The two lowest [3,1]Pᵉ levels of four electrons on a many-valley donor of charge 6, by Lehmann's method

In an isotropic effective-mass model, four electrons with spin and valley labels are bound to a fixed charge Z = 6. In the continuum and in effective hartree, H = Σᵢ(pᵢ²/2 − 6/rᵢ) + Σᵢ<ⱼ 1/rᵢⱼ. The sector [3,1]Pᵉ has an orbital function of Young symmetry [3,1] (three electrons can share an orbital, but not four), L = 1 and even parity, with multiplets at E₁ ≤ E₂ ≤ …. Enclose E₁ and E₂.

Bounds and ranges are rounded outwards (lower ends down, upper ends up), with c and η rounded up. Gaps and the last table's ranges come from the printed numbers.

For a large nuclear charge Z, first-order perturbation theory gives:
order as Z → ∞ | configuration | energy | at Z = 6
1 | 1s²2p² | −(5/4)Z² + 1.7944Z | −34.23
2 | 1s²2p3p | −(85/72)Z² + 1.4022Z | −34.09
3 | 1s²2p3p | −(85/72)Z² + 1.4534Z | −33.78

Lehmann's method needs a proved count of the [3,1]Pᵉ levels below some ρ. Bazley's inequality 1/r₁₂ ≥ P(P r₁₂ P)⁻¹P gives solvable Hamiltonians below H, where P projects on pairs from a set of hydrogenic and compact Slater-type orbitals. All omitted orbitals of each l are lowered to the first of them (marked ≥) and feel no repulsion, so the lowest state that uses one is infinitely degenerate, and caps every bound.
orbitals | states | cap (core + omitted orbitals) | E₁ ≥ | E₂ ≥ | E₃ ≥
no repulsion | – | – | −45 | −42.5 | −42.5
1s, 2p–3p | 17 | [2]S + ≥3d, ≥3d at −37.243 | −37.243 | −37.243 | −37.243
1s, 2p–5p, 3d + 14 compact | 25930 | [2,1]P° + ≥6p at −35.061 | −35.902 | −35.143 | −35.061
1s, 2p–6p, 3d + 14 compact | 32627 | [2,1]P° + ≥7p at −34.928 | −35.900 | −35.142 | −35.032
1s, 2p–6p, 3d–4d + 14 compact | 42292 | [2,1]P° + ≥7p at −34.927 | −35.896 | −35.137 | −35.026

From above, 500 Gaussians exp(−Σ aᵢⱼ rᵢ·rⱼ) times one component of u × v, with u and v linear in the rᵢ, projected on [3,1]Pᵉ, give E₁ ≤ −35.79061 and E₂ ≤ −35.0497. E₁ and E₂ are at least 0.65 apart; E₂ and E₃ are at least 0.023 apart. So exactly two levels lie below ρ = −35.026.

If (H − x)(H − ρ)/(H + c) is negative on a j-dimensional trial space, with H + c > 0, at least j levels lie between x and ρ. For normalized Ritz vectors ψᵢ with values Uᵢ, the inverse is needed only on Rᵢ = (H − Uᵢ)ψᵢ, and only from above (Goerisch). Split H into kinetic and potential energy, T + V. In this sector H ≥ −35.896, so a dilation gives 0.87T + V ≥ −35.896/0.87. Hence H + c ≥ 0.13(T + 4) for c = 41.78 ≥ 0.13 × 4 + 35.896/0.87. Heat kernels then give a matrix η ≥ ⟨Rᵢ,(T + 4)⁻¹Rⱼ⟩. As (ρ + c)/0.13 ≤ 52.0, level i loses about 52.0ηᵢᵢ/(ρ − Uᵢ) while that is well below the spacings. Otherwise a higher vector's loss can drag down the levels beneath it. The proved bounds solve the whole 2×2 problem, in ball arithmetic.
15 Gaussians (2.4 s): U = −35.652, −34.792. The last isn't below ρ, so this count gives no lower bound.
50 Gaussians (12 s): U = −35.761, −35.020. The last isn't below ρ, so this count gives no lower bound.
180 Gaussians (120 s):
  U₁ = −35.789, ‖R₁‖² = 41.3, η₁₁ = 0.00146, proved E₁ ≥ −37.40
  U₂ = −35.0479, ‖R₂‖² = 47.4, η₂₂ = 0.00153, proved E₂ ≥ −35.886
500 Gaussians (990 s):
  U₁ = −35.79061, ‖R₁‖² = 11.9, loss ≈ 52.0 × 1.11×10⁻⁴/0.765 = 0.0075, proved E₁ ≥ −35.79819
  U₂ = −35.0497, ‖R₂‖² = 12.9, loss ≈ 52.0 × 1.37×10⁻⁴/0.0237 = 0.30, proved E₂ ≥ −35.336

Lower bounds with 500 Gaussians, and gaps relative to binding energies of about 1.31 and 0.568:
method | E₁ | E₂
comparison Hamiltonian | −35.896 (8.0%) | −35.137 (15%)
Lehmann without the weight 1/(H + c) | −582 (42000%) | −50.7 (2800%)
one vector, ρ = the next comparison level | −35.79927 (0.66%) | −35.336 (50%)
one vector, ρ = the bound just proved for the level above | −35.8027 (0.92%) | −35.336 (50%)
both vectors together | −35.79819 (0.58%) | −35.336 (50%)
For E₁, moving ρ from −35.137 to −35.026 by including the higher vector narrows the gap by a factor of 1.1.

A core with L = 0 and even parity can't couple with a free electron to Pᵉ. The [3,1]Pᵉ continuum starts at the lowest [2,1]P° level of three electrons, which a separate calculation puts in [−34.4823, −34.4821]. The best enclosures follow, with each binding energy also written as 4.5/ν². The last two columns are the trial states', and uncertified.
i | Eᵢ | Eᵢ − E₁ | binding | ν | ⟨Σrᵢ⟩ | repulsion
1 | [−35.79819, −35.79061] | 0 | [1.3083, 1.3161] | [1.8491, 1.8547] | 3.29 | 7.673
2 | [−35.137, −35.0497] | [0.653, 0.749] | [0.567, 0.655] | [2.62, 2.82] | 5.42 | 6.466